Driven two-mode Jaynes–Cummings model: lowest level of a sector

A doublet (σz = ±1, σ₊ = σ₋† = |↑⟩⟨↓|) couples to untruncated oscillators a and b. In units of a's quantum,
H = a†a + b†b + 2.5σz + 0.1(abσ₊ + a†b†σ₋) + 0.5(σ₊ + σ₋).
Enclose the lowest energy E among the states that H connects to |0,1,↓⟩ (no quanta in a, one in b).

Bounds are rounded outwards (lower ones down, upper ones up). Gaps, misses and percentage errors come from the printed numbers.

abσ₊ annihilates |0,1,↓⟩, and σ₊ and a†b†σ₋ alternately generate |0,1,↓⟩, |0,1,↑⟩, |1,2,↓⟩, |1,2,↑⟩, |2,3,↓⟩, …. In this chain d(n) = ⟨n|H|n⟩ and β(n) = ⟨n−1|H|n⟩², counting sites from 0.
|j,j+1,↓⟩: d(2j) = j + (j+1) − 2.5 = 2j − 1.5, β(2j) = 0.01j(j+1).
|j,j+1,↑⟩: d(2j+1) = j + (j+1) + 2.5 = 2j + 3.5, β(2j+1) = 0.25.
Thus d = −1.5, 3.5, 0.5, 5.5, 2.5, 7.5, 4.5, 9.5, … and β = 0, 0.25, 0.02, 0.25, 0.06, 0.25, 0.12, 0.25, ….

For any weight q > 0, a link can lower the energy by at most qψ(n)² + (β/q)ψ(n−1)², by a completed square. So H ≥ diag R, with R(n) = d(n) − q(n) − β(n+1)/q(n+1) and q(0) = 0. The weights q(2j) = j+1 and q(2j+1) = 5 give, for n ≥ 1,
R(2j) = 2j − 1.5 − (j+1) − 0.05 = j − 2.55,
R(2j+1) = 2j + 3.5 − 5 − 0.01(j+1) = 1.99j − 1.51.
So R = −1.55, −1.51, −1.55, 0.48, −0.55, … and E ≥ R(0) = −1.55.

Now keep sites 0 to 3 exact. For the tail, q(2j) = 0.8(j+1) and q(2j+1) = 5 give, for n ≥ 1,
R(2j) = 2j − 1.5 − 0.8(j+1) − 0.05 = 1.2j − 2.35,
R(2j+1) = 2j + 3.5 − 5 − 0.0125(j+1) = 1.9875j − 1.5125.
Beyond site 3, R(n) ≥ R(4) = 0.05 ≥ x = −1.5498, so there the pivots of H − x, eliminated inwards by p(n) = d(n) − x − β(n+1)/p(n+1), are at least q(n). From q(4) = 2.4, rounding down:
p(3): 7.0498 − 0.06/2.4 → 7.0248
p(2): 2.0498 − 0.25/7.0248 → 2.0142
p(1): 5.0498 − 0.02/2.0142 → 5.0398
p(0): 0.0498 − 0.25/5.0398 → 0.0001
All are positive, so E ≥ −1.5498. The state ψ = (10, −1) has Σψ² = 101 and Σdψ² = −150 + 3.5 = −146.5, and the links subtract 2(10√0.25) ≥ 10, so ⟨H⟩ ≤ (−146.5 − 10)/101 ≤ −1.5495.

The coupling lowers the level by S = d(0) − E ≈ 0.0496. Each row is a separate certificate, whose pivots keep more digits than the worked ones.
last site kept | lower (pivots) | upper (chain cut there) | gap/S | time
1 | −1.54964 | −1.54950 | 0.0028 | 2 ms
2 | −1.5496071 | −1.5496046 | 5.0e-5 | 3 ms
3 | −1.5496063640 | −1.5496063578 | 1.3e-7 | 3 ms

The bound −1.55 misses by 0.79% of S, of which 99.17% is ⟨R⟩ − R(0) and 0.83% the dropped squares. Uncertified, ⟨a†a⟩ ≈ 4.83e-5, ⟨b†b⟩ ≈ 1.00 and ⟨σz⟩ ≈ −0.981.

Second-order perturbation theory about site 0 gives −1.5 − 0.25/5 ≈ −1.55000, which is too low by 0.79% of S. Fourth order adds (0.25/5²)(0.25/5 − 0.02/2) ≈ 0.00040, and the sum, −1.54960, is too high by 0.013% of S.

With the couplings scaled by λ, new round weights, and the miss and S taken from each row's upper bound:
λ | bound from the least R | E | its miss/S
0.25 | −1.50312500 | [−1.50312344, −1.50312343] | 0.050%
0.5 | −1.5125000 | [−1.5124752, −1.5124751] | 0.20%
1.5 | −1.61250 | [−1.61055, −1.61054] | 1.8%
2 | −1.70000 | [−1.69399, −1.69398] | 3.1%
3 | −1.9500 | [−1.9217, −1.9216] | 6.7%